The Jordan–Wigner solution of a cluster–Ising model on an open chain of six sites

Each site has a spin ½ with Pauli matrices X, Y, Z, and a string is a product of these. Enclose the lowest eigenvalue E₀ of
  (a) H = −2X₁Z₂X₃ − 3X₂Z₃X₄ − 3X₃Z₄X₅ − 2X₄Z₅X₆ − Y₁Y₂ + Y₂Y₃ + 2Y₃Y₄ + Y₄Y₅ − Y₅Y₆
  (b) H = −2X₁Z₂X₃ + 2X₂Z₃X₄ + 2X₃Z₄X₅ − 2X₄Z₅X₆ − Y₁Y₂ − Y₂Y₃ − Y₃Y₄ − Y₄Y₅ − Y₅Y₆
  (c) H = −3X₁Z₂X₃ − X₂Z₃X₄ − X₃Z₄X₅ − 3X₄Z₅X₆ − Y₁Y₂ − 2Y₂Y₃ − Y₃Y₄ − 2Y₄Y₅ − Y₅Y₆

Bounds, including intermediate ones, are rounded outwards (lower ones down, upper ones up). Percentages come from the rounded numbers as printed.

(a) Let aⱼ = Z₁⋯Zⱼ₋₁Xⱼ and bⱼ = Z₁⋯Zⱼ₋₁Yⱼ, which all anticommute and square to 1. Then X₁Z₂X₃ = ia₃b₁, X₂Z₃X₄ = ia₄b₂, X₃Z₄X₅ = ia₅b₃, X₄Z₅X₆ = ia₆b₄, Y₁Y₂ = ia₁b₂, Y₂Y₃ = ia₂b₃, Y₃Y₄ = ia₃b₄, Y₄Y₅ = ia₄b₅, Y₅Y₆ = ia₅b₆. So H = Σ Mⱼₖ iaⱼbₖ. Rotating the a's and the b's separately makes M diagonal, so the levels are Σ ±ε over its singular values ε.

Here M = [[0, −1, 0, 0, 0, 0], [0, 0, 1, 0, 0, 0], [−2, 0, 0, 2, 0, 0], [0, −3, 0, 0, 1, 0], [0, 0, −3, 0, 0, −1], [0, 0, 0, −2, 0, 0]] and MMᵀ = [[1, 0, 0, 3, 0, 0], [0, 1, 0, 0, −3, 0], [0, 0, 8, 0, 0, −4], [3, 0, 0, 10, 0, 0], [0, −3, 0, 0, 10, 0], [0, 0, −4, 0, 0, 4]], with characteristic polynomial x⁶ − 34x⁵ + 403x⁴ − 1850x³ + 2233x² − 364x + 16 = (x² − 11x + 1)²(x² − 12x + 16). Its roots x = ε² give
  ε² = 11/2 − 3√13/2, so 0.302 < ε < 0.303, twice
  ε² = 11/2 + 3√13/2, so 3.302 < ε < 3.303, twice
  ε² = 6 − 2√5, so 1.236 < ε < 1.237
  ε² = 6 + 2√5, so 3.236 < ε < 3.237
The lowest level is at least −0.303 − 0.303 − 1.237 − 3.237 − 3.303 − 3.303 = −11.686 and at most −11.680.

So −11.686 ≤ E₀ ≤ −11.680, and the gap 2ε to the next level is at least 0.604. The term-by-term bound, −16, is 37% deeper than this lower bound.

(b) Here M = [[0, −1, 0, 0, 0, 0], [0, 0, −1, 0, 0, 0], [−2, 0, 0, −1, 0, 0], [0, 2, 0, 0, −1, 0], [0, 0, 2, 0, 0, −1], [0, 0, 0, −2, 0, 0]] and MMᵀ = [[1, 0, 0, −2, 0, 0], [0, 1, 0, 0, −2, 0], [0, 0, 5, 0, 0, 2], [−2, 0, 0, 5, 0, 0], [0, −2, 0, 0, 5, 0], [0, 0, 2, 0, 0, 4]], with characteristic polynomial x⁶ − 21x⁵ + 162x⁴ − 546x³ + 717x² − 201x + 16 = (x² − 6x + 1)²(x² − 9x + 16). Its roots x = ε² give
  ε² = 3 − 2√2, so 0.414 < ε < 0.415, twice
  ε² = 3 + 2√2, so 2.414 < ε < 2.415, twice
  ε² = 9/2 − √17/2, so 1.561 < ε < 1.562
  ε² = 9/2 + √17/2, so 2.561 < ε < 2.562
The lowest level is at least −0.415 − 0.415 − 1.562 − 2.415 − 2.415 − 2.562 = −9.784 and at most −9.778.

So −9.784 ≤ E₀ ≤ −9.778, and the gap 2ε to the next level is at least 0.828. The term-by-term bound, −13, is 33% deeper than this lower bound.

(c) Here M = [[0, −1, 0, 0, 0, 0], [0, 0, −2, 0, 0, 0], [−3, 0, 0, −1, 0, 0], [0, −1, 0, 0, −2, 0], [0, 0, −1, 0, 0, −1], [0, 0, 0, −3, 0, 0]] and MMᵀ = [[1, 0, 0, 1, 0, 0], [0, 4, 0, 0, 2, 0], [0, 0, 10, 0, 0, 3], [1, 0, 0, 5, 0, 0], [0, 2, 0, 0, 2, 0], [0, 0, 3, 0, 0, 9]], with characteristic polynomial x⁶ − 31x⁵ + 353x⁴ − 1856x³ + 4492x² − 4192x + 1296 = (x² − 6x + 4)²(x² − 19x + 81). Its roots x = ε² give
  ε² = 3 − √5, so 0.874 < ε < 0.875, twice
  ε² = 3 + √5, so 2.288 < ε < 2.289, twice
  ε² = 19/2 − √37/2, so 2.541 < ε < 2.542
  ε² = 19/2 + √37/2, so 3.541 < ε < 3.542
The lowest level is at least −0.875 − 0.875 − 2.289 − 2.289 − 2.542 − 3.542 = −12.412 and at most −12.406.

So −12.412 ≤ E₀ ≤ −12.406, and the gap 2ε to the next level is at least 1.748. The term-by-term bound, −15, is 21% deeper than this lower bound.